Cutting planes from counting electrons and coupling spins: the valence electrons of VH at 1.48 Å

VH, with its nuclei 1.48 Å apart along z. We keep 6 electrons in 7 localized ROHF/def2-SVP orbitals of the quintet, and freeze the other 18. Filled in the mean field: 1 = σ(V–H). Half filled: 2 = s(V), 3 = dxy(V), 4 = dyz(V), 5 = dxz(V). Empty: 6 = dx²−y²(V), 7 = σ*(V–H).

H = Σ h_pq E_pq + ½ Σ (pq|rs)(E_pq E_rs − δ_qr E_ps), where E_pq = a_p†a_q + b_p†b_q, and a and b annihilate up and down electrons. Our bounds are for this finite model, defined by these rounded integrals, with h_pq = h_qp, (pq|rs) = (qp|rs) = (rs|pq) and all others zero. All energies are in millihartree.
h11 = −2271, h22 = −1707, h33 = −2759, h44 = −2783, h55 = −2783, h66 = −2708, h77 = −2544, h12 = 152, h17 = −219, h27 = 325
(11|11) = 545, (11|22) = 242, (11|33) = 348, (11|44) = 369, (11|55) = 369, (11|66) = 344, (11|77) = 393, (22|22) = 279, (22|33) = 345, (22|44) = 347, (22|55) = 347, (22|66) = 342, (22|77) = 336, (33|33) = 725, (33|44) = 667, (33|55) = 667, (33|66) = 675, (33|77) = 608, (44|44) = 720, (44|55) = 665, (44|66) = 648, (44|77) = 632, (55|55) = 720, (55|66) = 648, (55|77) = 632, (66|66) = 685, (66|77) = 591, (77|77) = 630
(12|12) = 19, (13|13) = 3, (14|14) = 9, (15|15) = 9, (16|16) = 3, (17|17) = 59, (23|23) = 10, (24|24) = 9, (25|25) = 9, (26|26) = 12, (27|27) = 32, (34|34) = 28, (35|35) = 28, (36|36) = 15, (37|37) = 26, (45|45) = 28, (46|46) = 27, (47|47) = 18, (56|56) = 27, (57|57) = 18, (67|67) = 25
(11|12) = −74, (11|17) = −64, (11|27) = −20, (22|12) = −1, (22|17) = 30, (22|27) = −22, (33|12) = −21, (33|17) = 84, (33|27) = −94, (44|12) = −28, (44|17) = 89, (44|26) = −7, (44|27) = −94, (44|67) = 12, (55|12) = −28, (55|17) = 89, (55|26) = 7, (55|27) = −94, (55|67) = −12, (66|12) = −20, (66|17) = 80, (66|27) = −91, (77|12) = −37, (77|17) = 73, (77|27) = −84
(12|17) = 16, (12|27) = 5, (13|23) = 1, (13|37) = 5, (13|45) = −1, (14|35) = 6, (14|46) = −6, (14|47) = 6, (15|34) = 6, (15|56) = 6, (15|57) = 6, (16|26) = 1, (16|67) = 4, (17|27) = −24, (23|37) = −10, (23|45) = 7, (24|46) = −1, (24|47) = −2, (25|56) = 1, (25|57) = −2, (26|67) = −10, (34|56) = 12, (34|57) = 7, (35|46) = −12, (35|47) = 7, (37|45) = −13, (46|47) = −7, (56|57) = 7

How far can a lower bound on the energy E of the lowest quintet be raised by linear inequalities that can be derived by hand, with no new matrix conditions? The variational 2-RDM (two-electron reduced density matrix) lower bound, or bootstrap, is a semidefinite program. Its unknowns are the one- and two-body moments (expectation values), and it minimizes ⟨H⟩ under conditions that the true state meets. The moments that it finds, the minimizer, need not be those of any state. They can be taken real, and averaged over spin rotations and the changes of orbitals' signs that leave H unchanged. For an open shell, averaging over rotations makes the program smaller but the bound weaker. We start with the sum rules ⟨N⟩ = 6, ⟨E_pq N⟩ = 6⟨E_pq⟩ and ⟨S²⟩ = 6, and with ⟨O†O⟩ ≥ 0 for every O that removes two electrons (the P condition), adds two (Q) or moves one (G). At each step we try several further conditions, and keep the cheapest that gains at least half as much as the best.

For orbital 1, say, n1 = E11, m1 = 2 − n1, q1 = n1 − 1, S1 is its spin, and z1, s1 and d1 project on zero, single and double occupation. A configuration lists the number of electrons in each orbital. The upper bound comes from a truncated configuration-interaction (CI) trial state, here CI in the configurations 2111100, 1111101 and 0111102, at −8491.177. Its main configurations, with their weights rounded down, are 2111100 99.3%, 1111101 0.35%, 0111102 0.27%. We build several such states with the help of full CI, which is affordable here, and pick one with a small error. Full CI also guides the search, by showing how much is left to gain. Numbers are computed in floating point unless they are called proved. Proved bounds are rounded outwards. Unproved energies and gains can be off by 1 in their last digit, as we round them so that they add up. Working uses the printed numbers, an expectation value given without working uses the unrounded moments, and a 0 may be a small number rounded.

Step 1. P, Q and G give −8502.039, which leaves a gap of 10.862. We show a few of the moments, rounded, in units of 10⁻⁴. We mostly pick ones that differ a lot from the trial state's, or that a test below depends on.
moment | meaning | trial state | minimizer
d7 | σ*(V–H) doubly occupied | 27 | 141
n6 | electrons in dx²−y²(V) | 0 | 6019
q2 | excess electrons in s(V) | 0 | −145
s3 | dxy(V) singly occupied | 10000 | 6115
m1q2 | holes in σ(V–H) times excess electrons in s(V) | 0 | 195
S6·S7 | spin correlation of dx²−y²(V) and σ*(V–H) | 0 | 76
E34E65 | electrons from dyz(V) to dxy(V) and from dxz(V) to dx²−y²(V) | 0 | −1750
Against the trial state, the minimizer changes the terms of H that move no electrons by +14.65. Among the others, it saves most on moving two electrons from dyz(V) and dxz(V) to dxy(V) and dx²−y²(V) (−8.40), then a pair from σ(V–H) to σ*(V–H) (−3.43), then two electrons from σ(V–H) and s(V) to σ*(V–H) (−3.16).

To find the numbered tests, we scan thousands of simple inequalities at the minimizer, and pick a few that it breaks, favouring short ones with a large estimated gain.

(1) X = m1 − q2, or 3 less the electrons in σ(V–H) and s(V), takes integer values, so X² ≥ X.
⟨X⟩ = ⟨m1 − q2⟩ = 309 − (−145) = 454
⟨X²⟩ = ⟨1 + m1 + 2 z1 − s2 − 2 m1q2⟩ = 10000 + 309 + 2(92) − 9844 − 2(195) = 259
⟨½X(X − 1)⟩ = ½(259) − ½(454) = −97.5, which is impossible. The trial state gives 27.4. Mixing in 97.5/124.9 ≈ 78% of the trial state would repair it, so alone it can close at most that much of the gap.

(2) The spin of dx²−y²(V) can couple to σ*(V–H) only while that holds one electron, and S6·S7 is −¾ in a singlet and ¼ in a triplet. So S6·S7 ≤ ¼ s7.
⟨¼ s7 − S6·S7⟩ = ¼(60) − 76 = −61, which is impossible. The trial state gives 8.9.

(3) An odd number of electrons in σ(V–H) leaves a net spin. With Y = m1 − 2 q2 − 1 and T = S1 + 2 S7, Y + 2Tz is odd, so its square is at least 1, and averaging over rotations gives 3Y² + 4T² ≥ 3.
⟨Y²⟩ = ⟨5 − m1 + 4 q2 + 2 z1 − 4 s2 − 4 m1q2⟩ = 50000 − 309 + 4(−145) + 2(92) − 4(9844) − 4(195) = 9139
⟨T²⟩ = ⟨¾ s1 + 3 s7 + 4 S1·S7⟩ = ¾(124) + 3(60) + 4(−17) = 205
⟨3Y² + 4T² − 3⟩ = 3(9139) + 4(205) − 30000 = −1763, which is impossible. The trial state gives 431. So alone it can close at most 1763/2194 ≈ 80% of the gap.

A triangle inequality says that the probabilities of an occupation pattern on three spin orbitals and of its opposite have a nonnegative sum.
A condition's cost is its number of Lagrange multipliers: one for an equation or inequality, and r(r + 1)/2 for each spin block with r rows, which makes 3724 for P, Q and G. Its gain is the rise in the bound when we add it and solve again.
condition | cost | gain
(1) alone | 1 | 0.350
(2) alone | 1 | 0.189
(3) alone | 1 | 0.312
(1), (2) and (3) | 3 | 0.576
(1) for every choice of orbitals | 21 | 0.350
(2) for every choice of orbitals | 42 | 0.352
(3) for every choice of orbitals | 210 | 0.312
all triangle inequalities | 728 | 0.731
We keep (1), (2) and (3), and the gap falls to 10.286.

Step 2.
moment | meaning | trial state | minimizer
n6 | electrons in dx²−y²(V) | 0 | 5962
q3n6 | excess electrons in dxy(V) times electrons in dx²−y²(V) | 0 | −4228
S3·S7 | spin correlation of dxy(V) and σ*(V–H) | 6 | 65
E72² | a pair from s(V) to σ*(V–H) | 0 | −41
E34E65 | electrons from dyz(V) to dxy(V) and from dxz(V) to dx²−y²(V) | 0 | −1819

(4) X = m1 + q3 + n6 − n7 takes integer values, so X² ≥ X.
⟨X⟩ = ⟨m1 + q3 + n6 − n7⟩ = 295 + (−3922) + 5962 − 353 = 1982
⟨X²⟩ = ⟨1 + m1 + n6 + n7 + 2 z1 − s3 + 2 d6 + 2 d7 + 2 m1q3 + 2 m1n6 − 2 m1n7 + 2 q3n6 − 2 q3n7 − 2 n6n7⟩ = 10000 + 295 + 5962 + 353 + 2(89) − 6071 + 2(2) + 2(130) + 2(−253) + 2(295) − 2(464) + 2(−4228) − 2(−80) − 2(443) = 955
⟨½X(X − 1)⟩ = ½(955) − ½(1982) = −513.5, which is impossible. The trial state gives 0.

(5) An orbital that is empty or doubly occupied acts as a spin ½ (Anderson's pseudospin), which adding a pair flips. W = ¼[(n2 − 1)(n7 − 1) − (E27² + E72²)] is a product of the pseudospins of s(V) and σ*(V–H). It is ¼ or −¾ if neither is singly occupied, and otherwise 0. So W ≤ ¼(1 − s2).
⟨¼(1 − s2) − W⟩ = ⟨¼ + ¼ q2 − ¼ s2 − ¼ q2n7 + ½ E72²⟩ = 2500 + ¼(−71) − ¼(9889) − ¼(54) + ½(−41) = −24, which is impossible. The trial state gives 0.

(6) The spin of dxy(V) can couple to σ*(V–H) only while that holds one electron. So S3·S7 ≤ ¼ s7.
⟨¼ s7 − S3·S7⟩ = ¼(93) − 65 ≈ −42, which is impossible. The trial state gives 2.8.

condition | cost | gain
(4) alone | 1 | 0.314
(5) alone | 1 | 0.081
(6) alone | 1 | 0.147
(4), (5) and (6) | 3 | 0.510
(5) for every choice of orbitals | 42 | 0.156
(6) for every choice of orbitals | 42 | 0.160
all triangle inequalities | 728 | 0.459
We keep (4) alone, and the gap falls to 9.972.

Step 3.
moment | meaning | trial state | minimizer
n6 | electrons in dx²−y²(V) | 0 | 5898
q3 | excess electrons in dxy(V) | 0 | −4166
s3 | dxy(V) singly occupied | 10000 | 5828
n6n7 | electrons in dx²−y²(V) times electrons in σ*(V–H) | 0 | 373
E34E65 | electrons from dyz(V) to dxy(V) and from dxz(V) to dx²−y²(V) | 0 | −2029

(7) X = −q3 − q4, or 2 less the electrons in dxy(V) and dyz(V), takes integer values, so X² ≥ X.
⟨X⟩ = ⟨−q3 − q4⟩ = −(−4166) − (−874) = 5040
⟨X²⟩ = ⟨2 − s3 − s4 + 2 q3q4⟩ = 20000 − 5828 − 9122 + 2(−167) = 4716
⟨½X(X − 1)⟩ = ½(4716) − ½(5040) = −162, which is impossible. The trial state gives 0.

(8) W = ¼[(n6 − 1)(n7 − 1) − (E67² + E76²)] is a product of the pseudospins of dx²−y²(V) and σ*(V–H). It is ¼ or −¾ if neither is singly occupied, and otherwise 0. So W ≤ ¼(1 − s6).
⟨¼(1 − s6) − W⟩ = ⟨¼ n7 + ½ d6 − ¼ n6n7 + ½ E76²⟩ = ¼(323) + ½(3) − ¼(373) + ½(−17) = −19.5, which is impossible. The trial state gives 22.6. So alone it can close at most 19.5/42.1 ≈ 46% of the gap.

(9) An odd number of electrons in σ(V–H) and σ*(V–H) leaves a net spin. With Y = m1 + 2 q3 − n7 + 1 and T = S1 + S7, Y + 2Tz is odd, so 3Y² + 4T² ≥ 3.
⟨Y²⟩ = ⟨5 + 3 m1 + 4 q3 − n7 + 2 z1 − 4 s3 + 2 d7 + 4 m1q3 − 2 m1n7 − 4 q3n7⟩ = 50000 + 3(275) + 4(−4166) − 323 + 2(83) − 4(5828) + 2(122) + 4(−229) − 2(444) − 4(−78) = 9444
⟨T²⟩ = ⟨¾ s1 + ¾ s7 + 2 S1·S7⟩ = ¾(110) + ¾(79) + 2(−16) ≈ 110
⟨3Y² + 4T² − 3⟩ = 3(9444) + 4(110) − 30000 = −1228, which is impossible. The trial state gives 216. So alone it can close at most 1228/1444 ≈ 85% of the gap.

condition | cost | gain
(7) alone | 1 | 0.140
(8) alone | 1 | 0.026
(9) alone | 1 | 0.066
(7), (8) and (9) | 3 | 0.175
(7) for every choice of orbitals | 21 | 0.449
(8) for every choice of orbitals | 42 | 0.101
(6) for every choice of orbitals | 42 | 0.149
(9) for every choice of orbitals | 105 | 0.109
all triangle inequalities | 728 | 0.327
We keep (7) for every choice of orbitals, and the gap falls to 9.523.

Step 4.
moment | meaning | trial state | minimizer
d7 | σ*(V–H) doubly occupied | 27 | 121
n6 | electrons in dx²−y²(V) | 0 | 5750
s3 | dxy(V) singly occupied | 10000 | 5873
S3·S7 | spin correlation of dxy(V) and σ*(V–H) | 6 | 60
E34E65 | electrons from dyz(V) to dxy(V) and from dxz(V) to dx²−y²(V) | 0 | −1761
Against the trial state, the minimizer changes the terms of H that move no electrons by +14.24. Among the others, it saves most on moving two electrons from dyz(V) and dxz(V) to dxy(V) and dx²−y²(V) (−8.45), then two electrons from σ(V–H) and s(V) to σ*(V–H) (−3.23), then a pair from σ(V–H) to σ*(V–H) (−3.12).

(10) W = S1·S7 − 3 S3·S7 vanishes unless σ*(V–H) has an unpaired electron. If only orbital 1 has one too, W ≥ −¾, and if only 3 has, W ≥ −¾. If both have, W is −½ in the quartet and ½ ± ½√13 in the doublets. So, rounding down, W ≥ −(11/8) s7.
⟨(11/8) s7 + S1·S7 − 3 S3·S7⟩ = (11/8)(80) + (−19) − 3(60) = −89, which is impossible. The trial state gives 31. So alone it can close at most 89/120 ≈ 74% of the gap.

(11) While σ*(V–H) holds one electron, the other orbitals have spin 3/2 or 5/2, to make 2 in all. Then S7·S = ½(S² + S7² − (S − S7)²) is 3/2 or −1. So S7·S ≤ (3/2) s7.
⟨S7·S⟩ = ⟨¾ s7 + S1·S7 + S2·S7 + S3·S7 + S4·S7 + S5·S7 + S6·S7⟩ = ¾(80) + (−19) + 24 + 60 + 25 + 25 + 20 = 195
⟨(3/2) s7 − S7·S⟩ = (3/2)(80) − 195 = −75, which is impossible. The trial state gives 2.4.

condition | cost | gain
(10) alone | 1 | 0.098
(11) alone | 1 | 0.153
(11) for every choice of orbitals | 7 | 0.341
(6) for every choice of orbitals | 42 | 0.229
(10) for every choice of orbitals | 210 | 0.098
all triangle inequalities | 728 | 0.186
We keep (11) for every choice of orbitals, and the gap falls to 9.182.

One more scan finds no promising inequality that differs much from the earlier tests, so we stop.

Erdahl's T1 condition is ⟨O†O + OO†⟩ ≥ 0 for any sum O of products of three annihilators. The three-body terms cancel. T2 is like T1, but for products of a creator followed by two annihilators. T2′ extends T2 by letting each of its two squares add its own single annihilators, on any of the same orbitals, to O.
These four additions cost 32, and close 15% of the gap. Leaving out each addition in turn would lose 0.222, 0.037, 0.601 and 0.341. For comparison, P, Q and G would leave 7.023 with all of T1 at a cost of 6958, or 3.928 with all of T2′ at a cost of 74781. On top of all of T2′, our inequalities would still gain 0.060, so it doesn't imply them all.

For the member of the multiplet with Sz = S, which S₊ annihilates, instead of the average over rotations, P, Q and G alone would cost 10675 and leave an energy gap of 1.574.

For the conditions that we kept, the Lagrange multipliers write H as a constant plus terms with nonnegative expectation values (a sum-of-squares certificate, too long to print). Rounding them and the trial state, checking in exact arithmetic and rounding the result outwards proves −8500.360 ≤ E ≤ −8491.177.
Evaluating the certificate in the trial state shows where the remaining gap is, rounded so as to add up: 0.409 in P, 0.736 in Q, 7.863 in G, 0.138 in (1), (2) and (3) and 0.036 in (11) for every choice of orbitals. The other conditions have under 0.001 each. Full CI gives −8492.632, so 1.455 of the gap is the trial state's own error.